Diffusion coefficient of a lattice gas whose particles have two internal states

Each site of an infinite chain is empty (0) or holds one particle, in state X or Y. Strings of adjacent sites change at these rates, which add where two rules make the same change:
X0 ⇌ 0X: 2 both ways
X ⇌ Y: 1 forward, 2/3 back
XY ⇌ YY: 1 forward, 2/3 back
YX ⇌ YY: 1 forward, 2/3 back
In equilibrium the sites are independent, and 0, X, Y have probabilities 3/8, 1/4, 3/8. Particles are conserved, so there is no gap: if nothing else is conserved, hydrodynamics predicts that a wave of small wave number k relaxes at the rate Dk². Bound the Green–Kubo coefficient D.

Bounds are rounded outwards (lower ones down, upper ones up). Percentages come from the printed bounds, and the one after “at least” is rounded down.

The density is 5/8, and the particle number's variance per site is χ = 15/64. By the Varadhan–Spohn formula, Dχ is the infimum of ΣPc(d + δG)². The sum is over the forward moves, of probability P, rate c and particle displacement d, and δG is the change in any weighted count G of local patterns. G = 0 gives Dχ ≤ (3/32)(2) = 3/16, so D ≤ 4/5.

Upper bounds. Let N count a pattern, with * for any site. Scaling one count optimally removes b²/A, where b = ΣPc·d·δG and A = ΣPc·δG². For G = N(XY) − N(YX), the flux Pc splits by (d, δG), apart from (0, 0), as (0, −1): 3/32, (0, 1): 3/32, (1, 0): 75/1024, (1, 1): 45/512, (1, 2): 27/1024. The distinct gains from a pattern of up to 3 sites that contains no 0, alone or less its mirror image:
G | b | A | D ≤
N(XY) | 9/128 | 73/256 | 0.7261
N(XXY) | 9/512 | 47/512 | 0.7857
N(XYY) | 27/1024 | 645/4096 | 0.7812
N(XY) − N(YX) | 9/64 | 195/512 | 0.5785
N(XXY) − N(YXX) | 9/256 | 903/8192 | 0.7522
N(XYY) − N(YYX) | 27/512 | 0.2326 | 0.7490
Together, N(XY) − N(YX) and N(XXY) − N(YXX) have A = [[3120,348], [348,903]]/8192 and b = (9/64, 9/256). The weights −A⁻¹b = (−0.349, −0.185) remove b·A⁻¹b, and give D ≤ 0.5632.

Lower bounds. Take other reversible rates a, of either sign, on the same moves, such that forward minus backward rates in a window equal h(window less its last site) − h(window less its first). Then ΣPa·δG = 0 for every G, and Cauchy–Schwarz gives Dχ ≥ (ΣPad)²/Σ(Pa²/c).
With each rule padded to 2 sites (an odd extra site goes on the right), take a = 1 for X0→0X (c = 2), 1 for XY→YY (c = 2), −1 for YX→YY (c = 1), and otherwise 0. Here c counts only the rules as padded. Then h = [X], where brackets test a pattern. So Dχ ≥ (3/32)²/(3/16), and D ≥ 1/5.
With each rule padded to 3 sites (an odd extra site goes on the right), take a = 6 for X00→0X0 (c = 2), 6 for X0X→0XX (c = 2), 6 for X0Y→0XY (c = 2), 3 for 0XX→0YX (c = 1), 3 for 0XY→0YY (c = 1), −3 for XX0→XY0 (c = 1), −4 for YX0→YY0 (c = 2), −1 for YXX→YYX (c = 2), −1 for YXY→YYY (c = 2), 1 for XY0→YY0 (c = 1), 1 for XYX→YYX (c = 1), 1 for XYY→YYY (c = 1), and otherwise 0. Here c counts only the rules as padded. Then h = 6[X*] − 3[XX] − 3[XY] + 2[YX] + 2[YY]. So Dχ ≥ (9/16)²/(1449/512), and D ≥ 384/805.

Optimizing over all patterns, or all such rates, within a window:
sites | independent choices of a | D ≥ | D ≤ | seconds
2 | 1 | 0.2000 | 0.5785 | <0.01
3 | 3 | 0.47705 | 0.5515 | 0.01
4 | 10 | 0.5114 | 0.5483 | 0.05
5 | 28 | 0.5408 | 0.5479 | 0.6
6 | 87 | 0.5441 | – | 0.9

So 0.5441 ≤ D ≤ 0.5479, a width of 0.69% of the upper bound. The uncorrelated estimate G = 0 is too high by at least 46%. With the same rates at other densities (a on 5 sites, G on 4):
density | bound from G = 0 | D ≥ | D ≤
5/32 | 0.8000 | 0.7220 | 0.7267
5/14 | 0.8000 | 0.6363 | 0.6435
5/6 | 0.8000 | 0.4774 | 0.4840
15/16 | 0.8000 | 0.4484 | 0.4545